Six neutrons in the 0g9/2 shell with an attraction in J = 6 pairs alone: bounds on the ground state

Six neutrons occupy one j = 9/2 orbit, a finite basis of 10 states. In MeV,
H = −n₆,
where n_J counts the pairs of angular momentum J = 0, 2, …, 8. The lowest level thus has as many J = 6 pairs as its quantum numbers permit. Bound E, the lowest of the 18 levels with any total spin I.

After allowing for any numerical error, bounds are rounded outwards (lower ones down, upper ones up), and the certificate's collected terms down. Gaps and percentages come from the printed numbers.

⟨H⟩ depends only on the mean n_J ≥ 0, so minimizing it under any conditions that every state obeys bounds E from below. There are 6·5/2 = 15 pairs, so E ≥ 15·(−1) = −15. That minimum has n₆ = 15.

The square of the rank-k multipole operator (k = 1, …, 9) can't be negative. Recoupled into pairs, it is G_k = 6 + 2 Σ R_k(J) n_J ≥ 0, with R_k(J) = −10{9/2 9/2 J; 9/2 9/2 k} (a 6j symbol). The four holes form pairs too. In a channel of w = 2J + 1 states, reordering the operators counts h_J = n_J + w(1 − 2·6/10) ≥ 0 of them, so n₀ ≥ 1/5, n₂ ≥ 1, n₄ ≥ 9/5, n₆ ≥ 13/5 and n₈ ≥ 17/5. With v particles unpaired (the seniority), the quasi-spin Casimir gives n₀ = (6 − v)(6 − v)/20. The levels divide into 1 with v = 0, 4 with v = 2 and 13 with v = 4, so n₀ ≤ 9/5.

Of these 15 inequalities the minimum violates seven. Each step imposes the violated one that raises the bound most. Only the closest runners-up are named, and bounds come from the unrounded minima.
1. Imposing n₈ ≥ 17/5 gives E ≥ −11.60, at n₆ = 58/5 and n₈ = 17/5. In its place, G₂ (which was −8.5) would give −12.13, G₆ (which was −6.8) would give −12.63 and n₄ ≥ 9/5 would give −13.20.
2. G₂ = 6 + (66 n₀ + 43 n₂ + n₄ − 32 n₆ − 12 n₈)/33 is −6.48 there. Imposing G₂ ≥ 0 gives E ≥ −9.42, at n₀ = 107/49, n₆ ≈ 9.42 and n₈ = 17/5. In its place, n₄ ≥ 9/5 would give −9.80, G₆ (which was −4.5) would give −10.04 and n₂ ≥ 1 would give −10.60.
3. Imposing n₄ ≥ 9/5 gives E ≥ −8.23, at n₀ ≈ 1.58, n₄ = 9/5, n₆ ≈ 8.22 and n₈ = 17/5. In its place, G₇ (which was −3.9) would give −9.07.
4. G₇ = 6 − (43758 n₀ − 21216 n₂ + 11288 n₄ + 12597 n₆ + 927 n₈)/21879 is −3.0 there. Imposing G₇ ≥ 0 gives E ≥ −7.96, at n₀ ≈ 0.7174, n₂ ≈ 1.124, n₄ = 9/5, n₆ ≈ 7.959 and n₈ = 17/5. In its place, n₂ ≥ 1 would give −7.99.
Now all 15 hold. For a certificate, subtract the conditions with rounded multipliers, collect terms, and give all 15 pairs the lowest coefficient:
H ≥ H − 0.723 h₈ − 0.379 G₂ − 0.615 h₄ − 0.0891 G₇
≥ 0.7566 − 0.5798 n₀ − 0.5803 n₂ − 0.5806 n₄ − 0.5812 n₆ − 0.5815 n₈
≥ 0.7566 − 15·0.5815 ≥ −7.97. The unrounded certificate, which isn't printed, proves the stronger −7.96.
Leaving out one group at a time, the linear program falls to −8.60 without the even-rank G_k, to −8.34 without the hole pairs and to −7.99 without the odd-rank G_k, and can spare seniority.

Trial states in this sector bound E from above. The one of seniority 0, with n_J ≈ 1.80, 1.50, 2.70, 3.90, 5.10, gives E ≤ −3.89. The best vector in 18 determinants (7 ms), with n_J ≈ 0.69, 1.58, 2.45, 6.81, 3.46, gives E ≤ −6.812. The best vector's excess of 1.158 MeV over −7.97 comes from the certificate's terms (multiplier times value in the unrounded state), led by 0.379·1.66 for G₂ (54%), 0.615·0.649 for h₄ (34%), 0.0891·0.812 for G₇ (6%) and 0.723·0.0641 for h₈ (4%). The other 2% is rounding and smaller terms.

For O of the form a†a†a† (T1) or a†a†a (T2), the three-body terms of O†O + OO† ≥ 0 cancel, which leaves 22 matrix conditions on the n_J, of size ≤ 5. Step 4 violates ten, above all T2 at rank 7/2. That one implies 103 n₀ + 220 n₂ + 89 n₄ − 89 n₆ − 2 n₈ ≥ 0, where step 4 has −234, and this cut alone gives −7.24. With all 22, a minimum (uncertified) has n_J ≈ 0.65, 1.57, 2.52, 6.83, 3.44.
conditions | E ≥ | gap | time
sum rules | −15.00 | 330% | <1 ms
linear program | −7.96 | 46% | <1 ms
+ T1 | −7.54 | 29% | 20 ms
+ T2 | −6.829 | 0.69% | 40 ms
Gaps to the upper bound are shares of the 2.479 MeV of binding below −4.333, the mean energy of all states. So −6.829 ≤ E ≤ −6.812 MeV, with the lower bound from the T2 row, whose own certificate isn't printed.

At fixed I, Σ J(J + 1) n_J is fixed too, and each spin gets its own two lower bounds and upper bound. Here are eight of them.
I | levels | linear program | + T1, T2 | E ≤
0 | 2 | −7.25 | −6.83 | −6.81
2 | 2 | −7.37 | −6.78 | −4.83
3 | 1 | −7.15 | −6.14 | −5.23
4 | 3 | −7.76 | −6.65 | −6.13
5 | 1 | −7.29 | −6.12 | −4.43
6 | 3 | −7.71 | −6.39 | −5.65
7 | 1 | −6.99 | −5.87 | −4.00
8 | 2 | −7.09 | −5.91 | −5.26
The ground state lies at or below −6.81. Run on all 11 possible spins, listed or not, the linear program leaves I ≤ 8 for it, the least bound among the rest being −6.59 at I = 9. Adding T1 and T2 proves that I = 0, the least bound among the rest being −6.78 at I = 2.